Choosing moments to bound the energy of an 11-site piece of the triangular lattice in the Hubbard model

The sites, with one orbital each, lie on a triangular grid:

   1       2
 3   4   5   6
       7       8
     9  10  11

The 15 nearest-neighbour bonds are 3–4–5–6, 9–10–11, 1–3, 1–4, 2–5, 2–6, 4–7, 5–7, 6–8, 7–9, 7–10 and 8–11. The Hamiltonian is H = −t Σ hᵢⱼ + U Σ nᵢ↑nᵢ↓, where hᵢⱼ = Σσ (c†ᵢσ cⱼσ + h.c.) hops along a bond. Here t = 1 and U = 2, so energies are in units of t.

E₀ is the lowest energy of this finite lattice model with 11 electrons. Which of 10 families of constraints raise a lower bound on it most cheaply?

Bounds are rounded outwards (lower ones down, upper ones up). Unless stated otherwise, gaps and percentages come from the printed numbers.

The one-electron levels are −3.063, −1.915, −1.879, −1.151, 0.136, 0.347, 1, 1.242, 1.532, 1.751 and 2, so 11 free electrons leave an open shell, with one in the orbital at 0.347, at a total of −15.40. With the interaction, the best determinant found gives E₀ ≤ −9.9365, and a Lanczos vector of spin 1/2 over 213,444 determinants gives E₀ ≤ −10.5768. Their difference, 0.6403, serves as the correlation energy.

A ground state chosen with total Sᶻ = ½ makes the matrix ⟨A†B⟩ positive semidefinite for A, B in any list of operators, and has ⟨A†(Σnᵢ − 11)⟩ = ⟨A†(Sᶻ − ½)⟩ = 0, so the least ⟨H⟩ under these conditions is a lower bound. The first list has 1, cᵢσ, nᵢ, nᵢ↑nᵢ↓, cᵢ↑cᵢ↓, the spins Sᵢ and their adjoints. Averaging over the four permutations of the sites that preserve H leaves 341 unknown moments, and the bound is −15.1320. No state has the optimal moments found. They make site 5 empty, single and double with probabilities p₀ = 0.000, p₁ = 1.000 and p₂ = 0.000, for which Cauchy–Schwarz limits √(⟨h₂₅⟩² + ⟨h₄₅⟩² + ⟨h₅₆⟩² + ⟨h₅₇⟩²) to √(8p₁)(√p₀ + √p₂) = 0.00, yet they have √(0.913² + 1.028² + 0.729² + 0.939²) = 1.82.

At site 6 the equations of motion are
  [c₆↑, H] = −c₂↑ − c₅↑ − c₈↑ + 2n₆↓c₆↑,
  [n₆↓c₆↑, H] = 2n₆↓c₆↑ − (n₆↓c₂↑ − S⁻₆c₂↓ + c†₂↓c₆↑c₆↓) − (n₆↓c₅↑ − S⁻₆c₅↓ + c†₅↓c₆↑c₆↓) − (n₆↓c₈↑ − S⁻₆c₈↓ + c†₈↓c₆↑c₆↓).
They suggest some of these 10 candidates, each taken together with adjoints, spin-rotated images and i ↔ j:
- Hubbard operators: nᵢ↓cᵢ↑ on the 11 sites
- spin-flip hops: c†ᵢ↑cⱼ↓ on the 15 bonds
- triplet pairs: cᵢ↑cⱼ↑ on the 15 bonds
- spin-dressed electrons: Sᶻᵢcⱼ↑ + S⁻ᵢcⱼ↓ on the 15 bonds
- charge-dressed electrons: nᵢcⱼ↑ on the 15 bonds
- spin-3/2 operators: S⁺ᵢcⱼ↓ on the 15 bonds
- assisted hops: Σσ (nᵢ,−σ − ½)c†ᵢσ cⱼσ on the 15 bonds
- distant spin dressings: Sᶻᵢcₖ↑ + S⁻ᵢcₖ↓ on the 18 pairs i, k two bonds apart
- distant pair dressings: c†ₖ↓cᵢ↑cᵢ↓ on the 18 pairs i, k two bonds apart
- three-site density matrices: ρ ⪰ 0 on the 22 connected triples

Each round tries every candidate left. The table gives the share of the remaining gap that it closes, and in brackets the moments that it adds. Of those that close at least 2% and a third of the round's largest share, the best per added moment is kept. A row ends when its family is kept, and too large means over 3500 moments. Nothing tried in round 4 reaches 2%, so we stop there. Figures for sets whose bounds aren't printed use unrounded values.

candidate | round 1 | round 2 | round 3 | round 4
Hubbard operators | 83% (146)
spin-flip hops | 4% (574) | 0% (544) | 1% (486) | 0.4% (417)
triplet pairs | 1% (195) | 0% (180) | 0% (180) | 0% (180)
spin-dressed electrons | <0.1% (633) | 63% (795)
charge-dressed electrons | 53% (600) | 25% (750) | 22% (1240) | too large
spin-3/2 operators | 0.1% (956) | 1% (1124) | 16% (1409) | too large
assisted hops | 49% (765) | 7% (709) | 1% (685) | too large
distant spin dressings | <0.1% (831) | 19% (1037) | 39% (1790)
distant pair dressings | 4% (728) | 4% (956) | 7% (1639) | too large
three-site density matrices | 77% (1773) | 41% (1677) | 22% (1394) | too large

round | added | moments | largest block | seconds for the kept set | E₀ ≥ | gap/correlation energy
1 | Hubbard operators | 487 | 17 | 0.2 | −11.3494 | 121%
2 | spin-dressed electrons | 1282 | 27 | 1.5 | −10.8608 | 44%
3 | distant spin dressings | 3072 | 43 | 15 | −10.7514 | 27%

The spin-dressed electrons work together with the Hubbard operators: they raise the bound by 0.002 in round 1, but by 0.4886 in round 2. Once the Hubbard operators are in, the gain from three-site density matrices falls from 3.493 to 0.318. Leaving one family out of the final set multiplies its gap by 26 (Hubbard operators), 3.6 (spin-dressed electrons) and 1.63 (distant spin dressings).

Here are some uncertified moments of the optima found, beside the symmetry-averaged trial state's. Spin correlations are left out where the energy needn't fix them yet.

moment | round 1 | round 2 | round 3 | trial state
⟨n₁⟩ | 0.990 | 0.920 | 0.897 | 0.890
⟨n₂⟩ | 1.023 | 1.048 | 1.058 | 1.067
⟨n₄⟩ | 0.937 | 0.952 | 0.962 | 0.970
⟨n₅⟩ | 0.944 | 0.944 | 0.946 | 0.941
⟨n₆⟩ | 0.989 | 0.998 | 0.999 | 0.988
⟨n₁↑n₁↓⟩ | 0.108 | 0.120 | 0.115 | 0.116
⟨n₂↑n₂↓⟩ | 0.120 | 0.167 | 0.182 | 0.208
⟨n₄↑n₄↓⟩ | 0.136 | 0.166 | 0.176 | 0.190
⟨n₅↑n₅↓⟩ | 0.142 | 0.166 | 0.172 | 0.179
⟨n₆↑n₆↓⟩ | 0.144 | 0.177 | 0.180 | 0.190
⟨h₁₃⟩ | 1.274 | 1.473 | 1.558 | 1.621
⟨h₁₄⟩ | 0.819 | 0.733 | 0.709 | 0.675
⟨h₂₅⟩ | 0.912 | 0.889 | 0.860 | 0.826
⟨h₂₆⟩ | 1.058 | 1.084 | 1.116 | 1.190
⟨h₄₅⟩ | 0.907 | 0.983 | 0.998 | 1.028
⟨S₁·S₃⟩ | – | −0.365 | −0.407 | −0.416
⟨S₁·S₄⟩ | – | −0.075 | −0.062 | −0.047
⟨S₂·S₅⟩ | – | −0.130 | −0.107 | −0.081
⟨S₂·S₆⟩ | – | −0.192 | −0.194 | −0.200

The mean occupations per one-electron orbital, each rounded on its own, are:

level | round 1 | round 2 | round 3 | trial state
−3.063 | 1.990 | 1.974 | 1.975 | 1.975
−1.915 | 1.978 | 1.954 | 1.954 | 1.953
−1.879 | 1.975 | 1.962 | 1.967 | 1.962
−1.151 | 1.944 | 1.942 | 1.948 | 1.949
0.136 | 1.427 | 1.683 | 1.752 | 1.891
0.347 | 0.976 | 1.097 | 1.031 | 1.005
1.000 | 0.353 | 0.184 | 0.118 | 0.080
1.242 | 0.157 | 0.089 | 0.102 | 0.067
1.532 | 0.090 | 0.051 | 0.072 | 0.051
1.751 | 0.061 | 0.032 | 0.041 | 0.033
2.000 | 0.047 | 0.032 | 0.041 | 0.034

With the multipliers checked in interval arithmetic, the families kept give −10.7514 ≤ E₀ ≤ −10.5768. For other values of U, here is the bracket with the first list and Hubbard operators, and the share of it that one more family closes. Families that would need 1800 moments or more in the original model are left out.

U | −8 | −2 | 1 | 4 | 8 | 16
E₀ ≤ | −46.422 | −21.544 | −12.822 | −7.076 | −3.884 | −2.001
E₀ ≥ | −48.356 | −22.266 | −13.079 | −8.837 | −5.889 | −3.357
spin-flip hops | 0% | 1% | 0% | 0% | 0% | 0%
triplet pairs | 0% | 0% | 0% | 0% | 0% | 0%
spin-dressed electrons | 12% | 23% | 63% | 59% | 66% | 75%
charge-dressed electrons | 32% | 36% | 34% | 19% | 16% | 11%
spin-3/2 operators | 1% | 1% | 2% | 1% | 1% | 0.4%
assisted hops | 2% | 1% | 2% | 9% | 14% | 21%
distant spin dressings | 6% | 11% | 29% | 9% | 7% | 4%
distant pair dressings | 8% | 9% | 10% | 1% | 0.3% | <0.1%